The Neumann gap of a polyomino of 16 squares

· A B C · ·
D E · F G H
· I J K · ·
· L · M · ·
N O · P · ·

With ∂ψ/∂n = 0 on the boundary of these 16 unit squares, the continuum −∇² has λ₁ = 0. Bound λ₂. Where does the comparison with a graph lose?

Bounds are rounded outwards (lower ones down, upper ones up). Widths come from the printed bounds.

Let m be the mean of ψ on a square. Over adjacent pairs, Σ(m − m′)² ≤ ∫|∇ψ|², and the variance within the squares is at most ∫|∇ψ|²/π². Adding the variances between and within them gives 1/λ₂ ≤ 1/a + 1/π², where a is the gap of the squares' graph Laplacian.

Dropping BC leaves a tree. Join every pair of squares by its path. By Cauchy–Schwarz, 16/a is at most the largest total length of the paths through one link.

link | smaller side | sizes | each side's summed distances to it | total length
IJ | ABDEILNO | 8, 8 | 14, 18 | 8×8 + 8×14 + 8×18 = 320
JK | CFGHKMP | 7, 9 | 11, 22 | 7×9 + 9×11 + 7×22 = 316
FK | CFGH | 4, 12 | 4, 34 | 4×12 + 12×4 + 4×34 = 232
EI | ABDE | 4, 12 | 4, 32 | 4×12 + 12×4 + 4×32 = 224
IL | LNO | 3, 13 | 3, 34 | 3×13 + 13×3 + 3×34 = 180
FG | GH | 2, 14 | 1, 47 | 2×14 + 14×1 + 2×47 = 136
LO | NO | 2, 14 | 1, 47 | 2×14 + 14×1 + 2×47 = 136
AE | AB | 2, 14 | 1, 45 | 2×14 + 14×1 + 2×45 = 132
KM | MP | 2, 14 | 1, 39 | 2×14 + 14×1 + 2×39 = 120
GH | H | 1, 15 | 0, 61 | 15 + 61 = 76
NO | N | 1, 15 | 0, 61 | 15 + 61 = 76
AB | B | 1, 15 | 0, 59 | 15 + 59 = 74
MP | P | 1, 15 | 0, 53 | 15 + 53 = 68
CF | C | 1, 15 | 0, 49 | 15 + 49 = 64
DE | D | 1, 15 | 0, 47 | 15 + 47 = 62

So a ≥ 1/20 and λ₂ ≥ 0.0497. The full Laplacian has the diagonal (2, 2, 2, 1, 3, 3, 2, 1, 3, 2, 3, 2, 2, 1, 2, 1). With 0.137 taken off it, the pivots are 1.86, 1.33, 1.11, 0.863, 0.803, 1.80, 1.31, 0.097, 1.07, 0.925, −6.11, 1.76, 1.86, 0.863, 0.085, 0.0041. Only K's is negative, so a > 0.137 and λ₂ ≥ 0.135. From above, try a bilinear ψ with these corner values:

  ·  −2  −3  −6  −7   ·   ·
  2   0  −2  −7  −8 −12 −13
  1   3   2  −4  −8 −12 −13
  ·  10   7  −5  −7   ·   ·
 24  20  18  −9  −8   ·   ·
 23  23  22  −9 −10   ·   ·

Summed from A to P, ∫|∇ψ|² = (28 + 100 + 12 + 22 + 88 + 60 + 96 + 6 + 244 + 546 + 58 + 700 + 48 + 46 + 88 + 10)/6 = 1076/3, ∫ψ² = (124 + 778 + 1770 + 88 + 64 + 1668 + 3648 + 5628 + 1210 + 264 + 1324 + 7156 + 1914 + 18244 + 15544 + 2920)/36 = 15586/9 and ∫ψ = 0. Without its mean, ψ gives λ₂ ≤ 0.208. On triangles of diameter h, Crouzeix–Raviart elements with Liu's correction, and conforming linear ones, give these lower and upper bounds:

h | edges | lower | upper | width/upper | time
1 | 112 | 0.156 | 0.208 | 25% | 8 ms
1/2 | 416 | 0.168 | 0.189 | 11% | 10 ms
1/4 | 1600 | 0.1735 | 0.1816 | 4.5% | 30 ms
1/8 | 6272 | 0.1758 | 0.1790 | 1.8% | 0.2 s (also bounding λ₃ to λ₆)

Test each step on an accurate normalized trial state, of energy 0.1774 (uncertified). Its Σ(m − m′)² is 0.139, which is 78% of that energy. Its means carry 98.7% of the norm, and their Rayleigh quotient on the graph is 0.141, against a ≈ 0.137. The largest jumps in m are 0.19 at IL, 0.15 at LO, 0.14 at JK and 0.14 at IJ.